Do 4dπ and 4fπ cross in FN¹⁵⁺?

An electron in ℝ³ has H = −½Δ − 9/r_A − 7/r_B in atomic units, with A and B fixed R apart. In ξ = (r_A+r_B)/R and η = (r_B−r_A)/R, the level 4dπ has axial angular momentum m = 1, one node in ξ and one node in η, and 4fπ has m = 1, no node in ξ and 2 nodes in η (the names are those of the united atom). Are their energies E(R) ever equal?

Bounds are rounded outwards (lower ones down, upper ones up). The column "apart by at least" and the percentage come from the printed bounds.

4dπ starts from charge 16's 4d as −8 − (12/5)R². 3pπ and 4dπ never cross, so at large R they end at −9/2 (n = 3 on A) and −49/18 (n = 3 on B), 4dπ with parabolic numbers n₁ = 1, n₂ = 0. There it is about −49/18 − 9/R + 81/(14R²).
4fπ starts from charge 16's 4f as −8 − (6/5)R². 2pπ, 3dπ and 4fπ never cross, so at large R they end at −81/8 (n = 2 on A), −49/8 (n = 2 on B) and −9/2 (n = 3 on A), 4fπ with parabolic numbers n₁ = 0, n₂ = 1. There it is about −9/2 − 7/R − 7/(2R²).
These series put 4dπ lower at small R and 4fπ lower at large R.

With E = −2p²/R², 2r_Ar_B(H−E) is the sum of X = −∂(ξ²−1)∂ + 1/(ξ²−1) + p²(ξ²−1) − 16Rξ on ξ > 1 and Y = −∂(1−η²)∂ + 1/(1−η²) + p²(1−η²) − 2Rη on |η| < 1. 4dπ pairs X's second eigenvalue α with Y's second β, and 4fπ the lowest with the third. As α + β grows with p and vanishes at the level, a level is above a trial energy exactly when its α + β > 0 there. On Laguerre and Legendre series, X and Y are diagonal plus a sum of squares. Dropping the squares beyond a cut gives exact floors under α and β, and zeroing the coefficients beyond it gives ceilings.
At R = 0.3 and p = 0.6045, 4dπ has α ≤ −6.227 and β ≤ 6.214, so α + β ≤ −0.013; 4fπ has α ≥ −12.18 and β ≥ 12.19, so α + β ≥ 0.01. So 4dπ < −2(0.6045/0.3)² < 4fπ.
At R = 0.4 and p = 0.809, 4dπ has α ≥ −6.35 and β ≥ 6.38, so α + β ≥ 0.03; 4fπ has α ≤ −12.375 and β ≤ 12.356, so α + β ≤ −0.019. So 4fπ < −2(0.809/0.4)² < 4dπ.
Hence they cross between 0.3 and 0.4. At 0.4, cuts at N Laguerre and L Legendre terms give:
N | L | 4fπ | 4dπ | apart by at least | time
3 | 4 | [−8.40, −8.18] | [−8.17, −8.11] | 0.01 | 20 ms
3 | 6 | [−8.197, −8.189] | [−8.161, −8.119] | 0.028 | 20 ms
4 | 6 | [−8.1937, −8.1935] | [−8.1543, −8.1534] | 0.0392 | 10 ms

Bisecting [0.3, 0.4], with cuts that enclose each level to 1/30 of their difference before rounding:
R | 4dπ | 4fπ | lower | N, L (each the larger of the two levels')
0.35 | [−8.14787, −8.14785] | [−8.14833, −8.14831] | 4fπ | 6, 6
0.32 | [−8.140, −8.139] | [−8.125, −8.123] | 4dπ | 5, 5
0.34 | [−8.1454, −8.1452] | [−8.1401, −8.1398] | 4dπ | 5, 6
0.345 | [−8.1467, −8.1466] | [−8.1442, −8.1441] | 4dπ | 6, 6
0.348 | [−8.14740, −8.14738] | [−8.14664, −8.14662] | 4dπ | 6, 6
0.349 | [−8.14764, −8.14762] | [−8.14748, −8.14747] | 4dπ | 7, 7
A crossing lies in [0.349, 0.35], a range of 0.29%. The product RE falls as R grows, by the virial theorem, so the energy there is between 0.35×(−8.1479)/0.349 ≥ −8.172 and 0.349×(−8.1476)/0.35 ≤ −8.124, using long cuts for 4dπ's floor at 0.35 and its ceiling at 0.349.

There, uncertified, 4dπ has kinetic energy 8.23, ⟨ξ⟩ = 3.81 and ⟨η⟩ = −0.02 in its eigenfunctions of X and Y, and 4fπ has 8.44, 4.93 and −0.01, so the slopes differ by 0.21/0.349 ≈ 0.60. Both have m = 1, yet the non-crossing rule fails, because α is a further conserved quantity: about −6.29 for 4dπ and −12.3 for 4fπ.

Since RE falls, on a stretch [x, y] the difference 4dπ − 4fπ is at least (y × 4dπ's floor at y − x × 4fπ's ceiling at x)/y:
on [0.746, 0.8], (0.746×8.61 − 0.8×7.87)/0.8 ≥ 0.158;
on [0.704, 0.746], (0.704×8.56 − 0.746×7.93)/0.746 ≥ 0.148;
on [0.67, 0.704], (0.67×8.51 − 0.704×7.98)/0.704 ≥ 0.119;
on [0.642, 0.67], (0.642×8.47 − 0.67×8.01)/0.67 ≥ 0.106;
on [0.618, 0.642], (0.618×8.44 − 0.642×8.04)/0.642 ≥ 0.0844;
on [0.598, 0.618], (0.598×8.42 − 0.618×8.06)/0.618 ≥ 0.0875;
on [0.58, 0.598], (0.58×8.39 − 0.598×8.08)/0.598 ≥ 0.0574;
on [0.4, 0.4009], (0.4×8.193 − 0.4009×8.155)/0.4009 ≥ 0.0196.
With 36 more such stretches, not shown, that excludes a crossing from 0.4 to 0.8.